A one-particle bond with moving nuclei: masses 150, 100 and 1 and charges 1, 1 and −1

In the 3D continuum (ħ = 1), three particles with masses 150, 100 and 1 and charges 1, 1 and −1 have
H = p₁²/300 + p₂²/200 + p₃²/2 + 1/r₁₂ − 1/r₁₃ − 1/r₂₃.
E is the bottom of the spectrum at zero total momentum.

Final and intermediate bounds are rounded outwards (lower ones down, upper ones up) unless uncertified, with their coefficients and those of P rounded in the safe direction. Gaps come from the printed bounds.

1. Trial states. Any state's mean energy bounds E from above. With R = r₁₂, take ψ² = Rⁿ exp(−r₁₃ − r₂₃ − (b − 1)R). Integrating out particle 3 leaves R the weight (3 + 3R + R²)Rⁿ⁺²e^(−bR), and a factor 1/r₁₃ replaces the bracket by 3 + 3R. Below, the integrals are in units of n!/bⁿ⁺¹. By parts, ψ = e^(−F) has ⟨pᵢ²⟩ = ⟨∇ᵢ²F⟩/2. With ⟨1/r₂₃⟩ = ⟨1/r₁₃⟩, that gives ⟨p₃²⟩ = ⟨1/r₁₃⟩ and ⟨p₁²⟩ = ⟨p₂²⟩ = ⟨2/r₁₃ + 2(b − 1)/R − n/R²⟩/4. The kinetic energy is T = (121/240)⟨1/r₁₃⟩ + (2(b − 1)⟨1/R⟩ − n⟨1/R²⟩)/480, and the net attraction is V = 2⟨1/r₁₃⟩ − ⟨1/R⟩. The best dilation gives −V²/(4T). A scan up to n = 24 suggests the last of these:
n = 0, b = 1.1: the norm is 6/1.1² + 18/1.1³ + 24/1.1⁴ ≈ 34.87467, and ⟨1/r₁₃⟩ ≈ (6/1.1² + 18/1.1³)/34.87467 ≈ 0.529965 and ⟨1/R⟩ ≈ (3/1.1 + 6/1.1² + 6/1.1³)/34.87467 ≈ 0.349647.
So T ≤ 0.26734, V ≥ 0.71028 and E ≤ −0.71028²/(4·0.26734) ≤ −0.4717.
n = 6, b = 3.5: the norm is 168/3.5² + 1512/3.5³ + 5040/3.5⁴ ≈ 82.56560, and ⟨1/r₁₃⟩ ≈ (168/3.5² + 1512/3.5³)/82.56560 ≈ 0.593220, ⟨1/R⟩ ≈ (21/3.5 + 168/3.5² + 504/3.5³)/82.56560 ≈ 0.381144 and ⟨1/R²⟩ ≈ (3 + 21/3.5 + 56/3.5²)/82.56560 ≈ 0.164371.
So T ≤ 0.30100, V ≥ 0.80529 and E ≤ −0.80529²/(4·0.30100) ≤ −0.5386.
n = 20, b = 9: the norm is 1386/9² + 31878/9³ + 255024/9⁴ ≈ 99.70919, and ⟨1/r₁₃⟩ ≈ (1386/9² + 31878/9³)/99.70919 ≈ 0.610169, ⟨1/R⟩ ≈ (63/9 + 1386/9² + 10626/9³)/99.70919 ≈ 0.388001 and ⟨1/R²⟩ ≈ (3 + 63/9 + 462/9²)/99.70919 ≈ 0.157495.
So T ≤ 0.31400, V ≥ 0.83233 and E ≤ −0.83233²/(4·0.31400) ≤ −0.5515.

2. Fixed nuclei, from below. Dropping p₁² and p₂² can only lower E (Brattsev and Epstein). With r₁ and r₂ for r₁₃ and r₂₃, E is at least the least value of ε + 1/R, where ε is the lowest level of h = −∇²/2 − 1/r₁ − 1/r₂ with centres R apart. Put ξ = (r₁ + r₂)/R, η = (r₂ − r₁)/R, x = η² and ψ = (ξ + c)^σ·e^(−pξ)P(x), with σ = 2R/(2p) − 1. Then hψ/ψ + 2p²/R² = (GP/P − f)/(2r₁r₂), where y = 1/(ξ + c),
f = σ[2pc + σ + 1 − 2(p(c² − 1) + cσ)y + (σ − 1)(c² − 1)y²] and GP = (1 − x)(p²P − 2P′ − 4xP″) + 4xP′.
By Barta's inequality, P > 0 and GP ≥ P·max f prove that h is at least −2p²/R². P comes from the power series, and a polynomial is nonnegative on [0, 1] if its coefficients' running sums are.
R = 1.5, p = 1.19: σ = 3/2.38 − 1 ≈ 0.26050, and c = 0.9 gives f ≤ 0.887 − 0.004y + 0.037y² ≤ 0.896 for 0 < y ≤ 1/1.9. P = 1 + 0.26x + 0.02x² has GP − 0.896P = 0.0001 + 0.039126x + 0.042216x² − 0.028322x³ ≥ 0. So R²ε ≥ −2.8322.
R = 3.2, p = 2.14: σ = 6.4/4.28 − 1 ≈ 0.49533, and c = 0.9 gives f ≤ 2.649 − 0.038y + 0.048y² ≤ 2.649 for 0 < y ≤ 1/1.9. P = 1 + 0.965x + 0.256x² has GP − 2.649P = 0.0006 + 0.001429x + 1.1949196x² − 1.1723776x³ ≥ 0. So R²ε ≥ −9.1592.
R = 9.5, p = 5.25: σ = 19/10.5 − 1 ≈ 0.80952, and c = 0.927 gives f ≤ 9.345 − 0.019y + 0.022y² ≤ 9.345 for 0 < y ≤ 1/1.927. P = 1 + 9.1x + 16x² + 12x³ + 5.05x⁴ + 1.39x⁵ has GP − 9.345P = 0.0175 + 0.81675x + 0.66125x² − 1.19x³ − 0.251625x⁴ + 39.0317x⁵ − 38.311875x⁶ ≥ 0. So R²ε ≥ −55.125.

3. Between those distances. R²ε is concave, since in units of R the operator R²h is linear in R. So it lies above its chords, and for U = ε + 1/R:
R ≤ 0.73: the united atom gives R²ε ≥ −2R², and U ≥ −0.631.
0.73 to 1.5: R²ε ≥ 0.609 − 2.295R, so U ≥ 0.609/R² − 1.295/R ≥ −0.689, with the minimum at R ≈ 0.941.
1.5 to 3.2: R²ε ≥ 2.750 − 3.722R, so U ≥ 2.750/R² − 2.722/R ≥ −0.674, with the minimum at R ≈ 2.02.
3.2 to 9.5: R²ε ≥ 14.191 − 7.297R, so U ≥ 14.191/R² − 6.297/R ≥ −0.699, with the minimum at R ≈ 4.51.
R ≥ 9.5: ε rises with R (Lieb and Simon), so U ≥ −55.125/9.5² ≥ −0.611.
So E ≥ −0.699.

Result: −0.699 ≤ E ≤ −0.5515. The gap is 26.7% of the trial state's total binding, 0.5515. The continuum starts with the atom of particles 1 and 3, at −(150/151)·1²/2 = −75/151. So the system is bound by at least 0.0548, which the state with n = 0 fails to prove. The exact fixed-nucleus curve, which guided each R and p, would give −0.603 as the lower bound (uncertified).

Second case. Three particles with masses 150, 100 and 1 and charges 1.1, 1.1 and −1 have
H = p₁²/300 + p₂²/200 + p₃²/2 + 1.21/r₁₂ − 1.1/r₁₃ − 1.1/r₂₃.

1. Trial states. The kinetic energy is T = (121/240)⟨1/r₁₃⟩ + (2(b − 1)⟨1/R⟩ − n⟨1/R²⟩)/480, and the net attraction is V = 2.2⟨1/r₁₃⟩ − 1.21⟨1/R⟩. The best dilation gives −V²/(4T). A scan up to n = 24 suggests the last of these:
n = 0, b = 1.04: the norm is 6/1.04² + 18/1.04³ + 24/1.04⁴ ≈ 42.0646, and ⟨1/r₁₃⟩ ≈ (6/1.04² + 18/1.04³)/42.0646 ≈ 0.51229 and ⟨1/R⟩ ≈ (3/1.04 + 6/1.04² + 6/1.04³)/42.0646 ≈ 0.32726.
So T ≤ 0.25834, V ≥ 0.73105 and E ≤ −0.73105²/(4·0.25834) ≤ −0.5171.
n = 7, b = 3.6: the norm is 216/3.6² + 2160/3.6³ + 7920/3.6⁴ ≈ 110.1166, and ⟨1/r₁₃⟩ ≈ (216/3.6² + 2160/3.6³)/110.1166 ≈ 0.571784, ⟨1/R⟩ ≈ (24/3.6 + 216/3.6² + 720/3.6³)/110.1166 ≈ 0.352040 and ⟨1/R²⟩ ≈ (3 + 24/3.6 + 72/3.6²)/110.1166 ≈ 0.138237.
So T ≤ 0.29008, V ≥ 0.83195 and E ≤ −0.83195²/(4·0.29008) ≤ −0.5965.
n = 22, b = 9: the norm is 1656/9² + 41400/9³ + 358800/9⁴ ≈ 131.9214, and ⟨1/r₁₃⟩ ≈ (1656/9² + 41400/9³)/131.9214 ≈ 0.585459, ⟨1/R⟩ ≈ (69/9 + 1656/9² + 13800/9³)/131.9214 ≈ 0.356585 and ⟨1/R²⟩ ≈ (3 + 69/9 + 552/9²)/131.9214 ≈ 0.132514.
So T ≤ 0.30099, V ≥ 0.85654 and E ≤ −0.85654²/(4·0.30099) ≤ −0.6093.

2. Fixed nuclei, from below. With r₁ and r₂ for r₁₃ and r₂₃, in units of length 10/11, E is at least 1.21 times the least value of ε + 1.1/R, where ε is the lowest level of h = −∇²/2 − 1/r₁ − 1/r₂ with centres R apart.
R = 1.6, p = 1.25: σ = 3.2/2.5 − 1 = 0.28, and c = 0.9 gives f ≤ 0.989 − 0.008y + 0.039y² ≤ 0.996 for 0 < y ≤ 1/1.9. P = 1 + 0.283x + 0.024x² has GP − 0.996P = 0.0005 + 0.0078195x + 0.0514085x² − 0.0375x³ ≥ 0. So R²ε ≥ −3.125.
R = 3.7, p = 2.38: σ = 7.4/4.76 − 1 ≈ 0.55462, and c = 0.895 gives f ≤ 3.226 − 0.025y + 0.050y² ≤ 3.227 for 0 < y ≤ 1/1.895. P = 1 + 1.218x + 0.384x² + 0.057x³ has GP − 3.227P = 0.0014 + 0.0043532x + 0.0067224x² + 0.3578022x³ − 0.3228708x⁴ ≥ 0. So R²ε ≥ −11.3288.
R = 9.2, p = 5.1: σ = 18.4/10.2 − 1 ≈ 0.80392, and c = 0.925 gives f ≤ 9.036 − 0.011y + 0.023y² ≤ 9.037 for 0 < y ≤ 1/1.925. P = 1 + 8.48x + 14x² + 9.92x³ + 3.94x⁴ + 1.03x⁵ has GP − 9.037P = 0.013 + 0.80104x − 0.5428x² + 0.23216x³ − 0.16558x⁴ + 28.30279x⁵ − 26.7903x⁶ ≥ 0. So R²ε ≥ −52.02.

3. Between those distances. R²ε is concave, since in units of R the operator R²h is linear in R. So it lies above its chords, and for U = ε + 1.1/R:
R ≤ 0.77: the united atom gives R²ε ≥ −2R², and U ≥ −0.572.
0.77 to 1.6: R²ε ≥ 0.613 − 2.337R, so U ≥ 0.613/R² − 1.237/R ≥ −0.625, with the minimum at R ≈ 0.991.
1.6 to 3.7: R²ε ≥ 3.126 − 3.907R, so U ≥ 3.126/R² − 2.807/R ≥ −0.631, with the minimum at R ≈ 2.23.
3.7 to 9.2: R²ε ≥ 16.047 − 7.399R, so U ≥ 16.047/R² − 6.299/R ≥ −0.619, with the minimum at R ≈ 5.10.
R ≥ 9.2: ε rises with R (Lieb and Simon), so U ≥ −52.02/9.2² ≥ −0.615.
So E ≥ −1.21·0.631 ≥ −0.7636.

Result: −0.7636 ≤ E ≤ −0.6093. The gap is 25.3% of the trial state's total binding, 0.6093. The continuum starts with the atom of particles 1 and 3, at −(150/151)·1.1²/2 = −363/604. So the system is bound by at least 0.00830, which the states with n = 0 and n = 7 fail to prove. The exact fixed-nucleus curve would give −0.672 as the lower bound (uncertified).